Casimir inequalities for the spin-(3/2, 1) Heisenberg comb

Each cell n ∈ ℤ has spins aₙ and bₙ of lengths 3/2 and 1 (ħ = 1), and

H = Σₙ [aₙ·aₙ₊₁ + aₙ·bₙ].

Bound the ground-state energy per cell, e, in exact rationals by adding angular momenta.

Bounds and percentage ranges are rounded outwards (lower ends down, upper ends up), but a fraction's decimal after ≈ is rounded to the nearest. The gap and percentages come from the printed bounds.

Averaged over n, let x = ⟨aₙ·aₙ₊₁⟩ and y = ⟨aₙ·bₙ⟩, so that e = x + y. A block here is two groups of spins, with one coupling inside each and one between them. The pairs in a group of total length A add up to [A(A + 1) − Σs(s + 1)]/2, and groups of lengths A ≥ B have a scalar product in [−B(A + 1), AB]. A block's lowest level is a linear inequality on the means, and a linear program combines these.

Single bonds give x ≥ −15/4 and y ≥ −5/2, so e ≥ −15/4 − 5/2 = −25/4 = −6.25.

Blocks of three spins:
- a₁·(b₁ + a₂) ≥ −3/2×(5/2 + 1), so x + y ≥ −21/4 (the last optimum had −25/4).
Then e = (x + y) ≥ −21/4 = −5.25. An optimal point is x = −3, y = −9/4.

Blocks of four spins:
- a₂·(a₁ + b₂ + a₃) ≥ −3/2×(4 + 1), so 2x + y ≥ −15/2 (was −33/4).
Then e = (1/2)(2x + y) + (1/2)y ≥ −15/4 − 5/4 = −5. An optimal point is x = −5/2, y = −5/2. Such blocks of five or six gain nothing in x and y alone.

All two-group blocks of up to six among seven consecutive spins (ordered a₁, b₁, a₂, …), with 10 unknowns, stay at −5.

From above, take products of blocks in which two groups at full length are coupled to their least total spin. The projection theorem gives the moments, and a bond between blocks has their product. Periods of 1, 2, 3 and 4 cells were searched.
- Single spins, repeated every two cells: point a₁, b₂ up and b₁, a₂ down. Then x = −9/4 and y = −3/2, so e ≤ −15/4 = −3.75.
- Pairs: nothing lower was found.
- Up to five spins, repeated every four cells: couple a₂ + b₃ + a₄ (spin 4) with a₃ to total spin 5/2, pointing down, so that, for example, ⟨a₃·b₃⟩ = −15/8, ⟨a₂·a₃⟩ = −45/16, ⟨bᶻ₃⟩ = −25/28, ⟨aᶻ₂⟩ = −75/56 and ⟨aᶻ₃⟩ = 15/14; point a₁, b₂, b₄ up and b₁ down. Then x = (−2×225/112 − 2×45/16)/4 = −135/56 and y = (−3/2 − 2×75/56 − 15/8)/4 = −339/224, so e ≤ −879/224 ≈ −3.9241.

Numerically, locally translation-invariant density matrices on 7 spins certify e ≥ −4.674 (2 s for the best cluster tried), and a matrix-product state of bond dimension 32 certifies e ≤ −4.555 (1 s). The gap between the rational bounds −5 and −879/224 is 1.08, about 24% of |e| ≈ 4.555. By the numerical bounds, the rational lower bound's own error is 30 to 42% of that gap.

The matrix-product state has x = −2.476 and y = −2.080 (uncertified). Its excess over −5, which includes its own error, is the sum of each inequality's slack times its multiplier:

inequality | slack | multiplier | product
2x + y ≥ −15/2 | 0.468 | 1/2 | 0.234
y ≥ −5/2 | 0.420 | 1/2 | 0.210

These products, from the rounded means, add up to 0.444.

With coupling J on the y bonds, e = x + Jy. Other blocks then matter too:
- a₂·(a₁ + a₃) ≥ −3/2×(3 + 1), so x ≥ −3.

J | optimal x, y | e ≥
0 to 1/2 | −3, −3/2 | −3 − (3/2)J
1/2 to 4 | −5/2, −5/2 | −5/2 − (5/2)J